Whole electrons as constraints: isocyanogen (CNCN) as the C1–N1 bond stretches, (8e, 8o)

The model geometry is linear, with these bond lengths in Å: C1–N1 1.16; C1–N2 1.31; C2–N2 1.19. From there C1–N1 is set to r = 1.16, 2.3, 2.9 and 3.7 Å, the pieces moving rigidly. At each point H is the Coulomb Hamiltonian of 8 electrons in the 8 active orbitals of a ¹A₁ CASSCF/cc-pVDZ solution, with 9 inner orbitals (7 a₁, 1 b₁, 1 b₂) kept full. This finite model is defined by its integrals in double precision, and its lower bounds say nothing about the continuum.

The active orbitals are rotated to diagonalize their Löwdin population on one side of the bond, A (N1), assigned to A if that exceeds ½, and made natural within each side. At 3.7 Å, A has orbitals 1, 2 and 3 of these (C2v labels):
1 (b₁): N1 2pπ
2 (b₂): N1 2pπ
3 (a₁): N1 2pσ
4 (a₁): σ(C1–N2); N2 2p 41%, C1 2s 25%, N2 2s 17%
5 (a₁): σ on C1; C1 2s 57%, C1 2p 40%
6 (b₁): C1 2pπ
7 (b₂): C1 2pπ
8 (a₁): σ*(C1–N2); C1 2p 41%, N2 2p 20%, N2 2s 19%

E(r) is H's lowest singlet eigenvalue, in millihartree (mEh) from −184.713 hartree, and the stretching energy is E(3.7 Å) − E(1.16 Å). Do the density-matrix lower bounds share out fractions of an electron, and what does it buy to forbid that?

Energy bounds are rounded outwards (lower ones down, upper ones up). The gaps and percentages that follow come from the printed numbers.

⟨H⟩ is linear in the one- and two-electron density matrices (the moments), so its minimum under conditions that every state obeys is a lower bound, here certified in interval arithmetic. The minimizing moments are called the optimum. With annihilators a, occupations n = a†a and their total N, ⟨B†B⟩ ≥ 0 for any linear combination B of monomials aa (D), a†a† (Q) or a†a (G). For aaa (T1) or a†aa (T2), the three-electron terms cancel in ⟨B†B + BB†⟩ ≥ 0. The moments are spin-invariant, and obey the sum rules ⟨X(N − 8)⟩ = ⟨XS_z⟩ = 0 for X = 1 or a†a.

A count K, meaning a sum of occupations with integer coefficients, has integer eigenvalues, so ⟨(K − j)(K − j − 1)⟩ ≥ 0 for every whole j. This cut is linear in the moments. It says that if ⟨K⟩ has the fractional part f, then K's variance is at least f(1 − f), where G only asks for 0.

Full CI gives a numerically exact trial state Ψ, and a stretching energy of 337.725 mEh. Each lower bound below is followed by its gap to the trial energy, as a share of that. N_A counts the active electrons on A, and is listed by its mean and variance (rounded and uncertified). A ! marks a variance that no state could have.
r | E ≤ | N_A in Ψ | E ≥ by DQG | its N_A | E ≥ by DQG+T1+T2 | its N_A
1.16 Å | −0.326 | 3.251, 0.822 | −12.26 (3.5%) | 3.252, 0.786 | −1.198 (0.26%) | 3.251, 0.814
2.3 Å | 317.98 | 2.980, 0.124 | 292.3 (7.6%) | 2.983, 0.125 | 315.42 (0.76%) | 2.986, 0.126
2.9 Å | 335.287 | 2.992, 0.016 | 326.82 (2.5%) | 2.982, 0.025 | 335.117 (0.050%) | 2.992, 0.017
3.7 Å | 337.399 | 2.999, 0.001 | 333.99 (1.0%) | 2.996, 0.002 ! | 337.378 (0.0062%) | 2.999, 0.001
So at 3.7 Å, DQG shares the charge between the sides as no state or mixture of states could.

At 3.7 Å, Ψ has the leading weights |11121110⟩ 0.992, |11101112⟩ 0.0038, |11111111⟩ 0.0019, |11022110⟩ 0.00083 (digits are occupations), and the mean occupations 1.00, 1.00, 1.00, 1.99, 1.00, 1.00, 1.00, 0.01. The DQG optimum has 1.00, 1.00, 1.00, 1.99, 1.01, 1.00, 1.00, 0.01. A search over coefficients 0 and ±1 now adds, at first one at a time, cuts that are violated by over 0.001 (n with no arrow counts both spins). Each line describes the optimum under the cuts above it, only the first few are shown, and a sum marked ≈ was taken before rounding. From DQG, each line's cut is the best of up to six tried, except an opening one for N_A.

From DQG, where E ≥ 333.99:
K = N_A = n₁ + n₂ + n₃ has the mean 2.9960 and the variance 0.0023, below 0.9960×0.0040 = 0.0040 (in Ψ, 2.9993 and 0.0011). Imposing ⟨(K − 2)(K − 3)⟩ ≥ 0 gives E ≥ 334.01, with 0.6% of the gap closed.
K = n₄↑ + n₅ + n₈ − n₁ − n₂ has the mean 0.0188 and the variance 0.0104, below 0.0188×0.9812 = 0.0184 (in Ψ, 0.0065 and 0.0068). Imposing ⟨K(K − 1)⟩ ≥ 0 gains next to nothing.
K = n₄↑ + n₆↓ + n₈↑ − n₄↓ − n₈↓ has the mean 0.4973 and the variance 0.2461, below 0.4973×0.5027 = 0.2500 (in Ψ, 0.5000 and 0.2568). Imposing ⟨K(K − 1)⟩ ≥ 0 gives E ≥ 334.12, with 3.8% of the gap closed so far.
K = n₅ + n₈↑ has the mean 1.0222 and the variance 0.0175, below 0.0222×0.9778 = 0.0217 (in Ψ, 1.0066 and 0.0076). Imposing ⟨(K − 1)(K − 2)⟩ ≥ 0 gives E ≥ 334.19, with 5.9% of the gap closed so far.
K = n₄↑ + n₇↓ + n₈↑ − n₄↓ − n₈↓ has the mean 0.4966 and the variance 0.2471, below 0.4966×0.5034 = 0.2500 (in Ψ, 0.5000 and 0.2568). Imposing ⟨K(K − 1)⟩ ≥ 0 gives E ≥ 334.25, with 7.6% of the gap closed so far.

At 2.3 Å, the orbitals are 1 [N1 2pπ, b₁], 2 [N1 2pπ, b₂], 3 [N1 2pσ, a₁], 4 [σ(C1–N2), a₁], 5 [σ on C1, a₁], 6 [C1 2pπ, b₁], 7 [C1 2pπ, b₂] and 8 [σ*(C1–N2), a₁], with the first 3 on A. Ψ has the leading weights |11121110⟩ 0.818, |11022110⟩ 0.064, |11220110⟩ 0.025, |12022100⟩ 0.023, and the mean occupations 1.03, 1.03, 0.92, 1.99, 1.09, 0.97, 0.97, 0.01. The DQG optimum has 1.08, 1.08, 0.82, 1.98, 1.22, 0.90, 0.90, 0.02.

From DQG, where E ≥ 292.3:
K = n₁ + n₂ + n₆ + n₇ − n₃ − n₅ − n₈ has the mean 1.900 and the variance 0.022, below 0.900×0.100 = 0.090 (in Ψ, 1.978 and 0.085). Imposing ⟨(K − 1)(K − 2)⟩ ≥ 0 gives E ≥ 292.4, with 0.4% of the gap closed.
K = n₃ + n₄↑ + n₅ + n₈ has the mean 3.046 and the variance 0.021, below 0.046×0.954 = 0.044 (in Ψ, 3.011 and 0.022). Imposing ⟨(K − 3)(K − 4)⟩ ≥ 0 gives E ≥ 292.6, with 1.2% of the gap closed so far.

The lower bounds after up to 62 such cuts each (at most 12 a round), with the share of each gap that the cut for N_A alone closes, and that all of them close (– if the search found none violated by over 0.001 at the start, or there was no gap):
r | DQG and cuts | N_A alone | all cuts | DQG+T1+T2 and cuts | N_A alone | all cuts
1.16 Å | −12.22 (3.5%) | – | 0.3% | −1.198 (0.26%) | – | –
2.3 Å | 292.9 (7.4%) | – | 2.3% | 315.42 (0.76%) | – | –
2.9 Å | 327.16 (2.4%) | – | 4.0% | 335.117 (0.050%) | – | –
3.7 Å | 334.31 (0.91%) | 0.6% (E ≥ 334.01) | 9.4% | 337.378 (0.0062%) | – | –

At 3.7 Å, DQG with cuts (14 s, the whole search included) is still looser than DQG+T1+T2 without (4.3 s). In this orbital space the stretching energy is at least 333.99 − (−0.326) = 334.316 mEh by DQG, and at least 337.378 − (−0.326) = 337.704 by DQG+T1+T2.